Intermediate Hamiltonians for a harmonic trap with a soft Coulomb centre in two dimensions

In the continuum in two dimensions, H = −½∇² + V(r) (ħ = 1, unit mass), with V(r) = r²/2 + 2/√(1 + r²). Bound the lowest level E with m = 0 and with |m| = 1, by splitting off a solvable harmonic Hamiltonian H₀ and projecting the rest on N functions. Errors, in brackets, are relative to the kinetic energy.

Bounds are rounded outwards (lower ones down, upper ones up). Errors come from the printed numbers.

Write H = H₀ + W with W > 0. By Cauchy–Schwarz, W ≥ Σ|i⟩(B⁻¹)ᵢⱼ⟨j| for any N functions, where Bᵢⱼ = ⟨i|1/W|j⟩. Bazley takes H₀'s lowest eigenstates, so the levels are bounded below by those of an N×N matrix, but capped at the first level of H₀ that is left out. Ritz's upper bound uses ⟨i|W|j⟩ in place of B⁻¹. Integrals and eigenvalues are enclosed in interval arithmetic, and errors are measured from the middle of a validated node count's interval. The tables give that matrix's lowest eigenvalue, the cap, and the resulting bounds.

For m = 0, 2.47069431 < E < 2.47069432, with a kinetic energy near 0.375, and the next level is between 4.162166 and 4.162168, with a kinetic energy near 1.36. The base potential 0.5r² leaves W = 2/√(1 + r²). H₀'s levels begin 1, 3 and 5, and its first two reduced radial functions are √r e^(−r²/2) and (1 − r²)√r e^(−r²/2). In the first, ⟨1/W⟩ ≈ 0.689468, whose inverse 1.45039 replaces ⟨W⟩ ≈ 1.51574. For N = 2, with normalized functions, B ≈ [[0.689468, −0.155266], [−0.155266, 0.956569]] and B⁻¹ ≈ [[1.50542, 0.244353], [0.244353, 1.08507]].
N | matrix's lowest | cap | lower | Ritz | lower, next level
1 | 2.4504 | 3 | 2.450 (5.5%) | 2.516 (12%) | 3.00 (85%)
2 | 2.46849 | 5 | 2.4684 (0.61%) | 2.47162 (0.25%) | 4.122 (3.0%)
3 | 2.470176 | 7 | 2.47017 (0.14%) | 2.47082 (0.034%) | 4.1566 (0.41%)
4 | 2.470536 | 9 | 2.47053 (0.044%) | 2.470720 (0.0068%) | 4.1607 (0.11%)
6 | 2.4706718 | 13 | 2.470671 (0.0062%) | 2.4706966 (0.00061%) | 4.16199 (0.013%)

Lowering the base to 0.5r² − 3 makes W more nearly constant, but lowers the caps. In its lowest state, ⟨1/W⟩ ≈ 0.2224314, whose inverse 4.49577 replaces ⟨W⟩ ≈ 4.51574. For N = 2, with normalized functions, B ≈ [[0.2224314, −0.01423203], [−0.01423203, 0.2421875]] and B⁻¹ ≈ [[4.512736, 0.2651887], [0.2651887, 4.144616]].
N | matrix's lowest | cap | lower | Ritz | lower, next level
1 | 2.4958 | 0 | 0.00 (659%) | 2.516 (12%) | 0.00 (306%)
2 | 2.4707231 | 2 | 2.000 (126%) | 2.47162 (0.25%) | 2.00 (159%)
3 | 2.4706345 | 4 | 2.470634 (0.016%) | 2.47082 (0.034%) | 4.00 (12%)
4 | 2.4706685 | 6 | 2.470668 (0.0070%) | 2.470720 (0.0068%) | 4.16199 (0.013%)
6 | 2.47068977 | 10 | 2.4706897 (0.0012%) | 2.4706966 (0.00061%) | 4.162134 (0.0024%)
The cap sets the lower bound on E at N = 1 and 2.
The lowered base gives the better lower bound on E at N = 3, 4 and 6.

For |m| = 1, 3.20843849 < E < 3.20843850, with a kinetic energy near 0.841, and the next level is between 5.044779 and 5.044780, with a kinetic energy near 1.85. With the base 0.5r², H₀'s levels begin 2, 4 and 6, and its first two reduced radial functions are r^(3/2) e^(−r²/2) and (1 − r²/2)r^(3/2) e^(−r²/2). In the first, ⟨1/W⟩ ≈ 0.844734, whose inverse 1.18380 replaces ⟨W⟩ ≈ 1.24213. For N = 2, with normalized functions, B ≈ [[0.844734020, −0.188868949], [−0.188868949, 1.06677526]] and B⁻¹ ≈ [[1.2325966, 0.21822706], [0.21822706, 0.97604093]].
N | matrix's lowest | cap | lower | Ritz | lower, next level
1 | 3.1838 | 4 | 3.183 (3.0%) | 3.243 (4.1%) | 4.00 (56%)
2 | 3.205696 | 6 | 3.2056 (0.34%) | 3.20943 (0.12%) | 5.002 (2.3%)
3 | 3.207809 | 8 | 3.20780 (0.076%) | 3.20858 (0.017%) | 5.0387 (0.33%)
4 | 3.208248 | 10 | 3.20824 (0.024%) | 3.208467 (0.0034%) | 5.0432 (0.085%)
6 | 3.2084118 | 14 | 3.208411 (0.0033%) | 3.2084410 (0.00030%) | 5.04458 (0.011%)

Lowering the base to 0.5r² − 3 makes W more nearly constant, but lowers the caps. In its lowest state, ⟨1/W⟩ ≈ 0.2366634, whose inverse 4.22541 replaces ⟨W⟩ ≈ 4.24213. For N = 2, with normalized functions, B ≈ [[0.23666343, −0.013969685], [−0.013969685, 0.24873362]] and B⁻¹ ≈ [[4.2394645, 0.23810205], [0.23810205, 4.0337378]].
N | matrix's lowest | cap | lower | Ritz | lower, next level
1 | 3.2254 | 1 | 1.00 (263%) | 3.243 (4.1%) | 1.00 (219%)
2 | 3.2084057 | 3 | 3.000 (25%) | 3.20943 (0.12%) | 3.00 (111%)
3 | 3.2083633 | 5 | 3.208363 (0.0090%) | 3.20858 (0.017%) | 5.000 (2.4%)
4 | 3.2084076 | 7 | 3.208407 (0.0037%) | 3.208467 (0.0034%) | 5.04458 (0.011%)
6 | 3.20843319 | 11 | 3.2084331 (0.00064%) | 3.2084410 (0.00030%) | 5.044743 (0.0020%)
The cap sets the lower bound on E at N = 1 and 2.
The lowered base gives the better lower bound on E at N = 3, 4 and 6.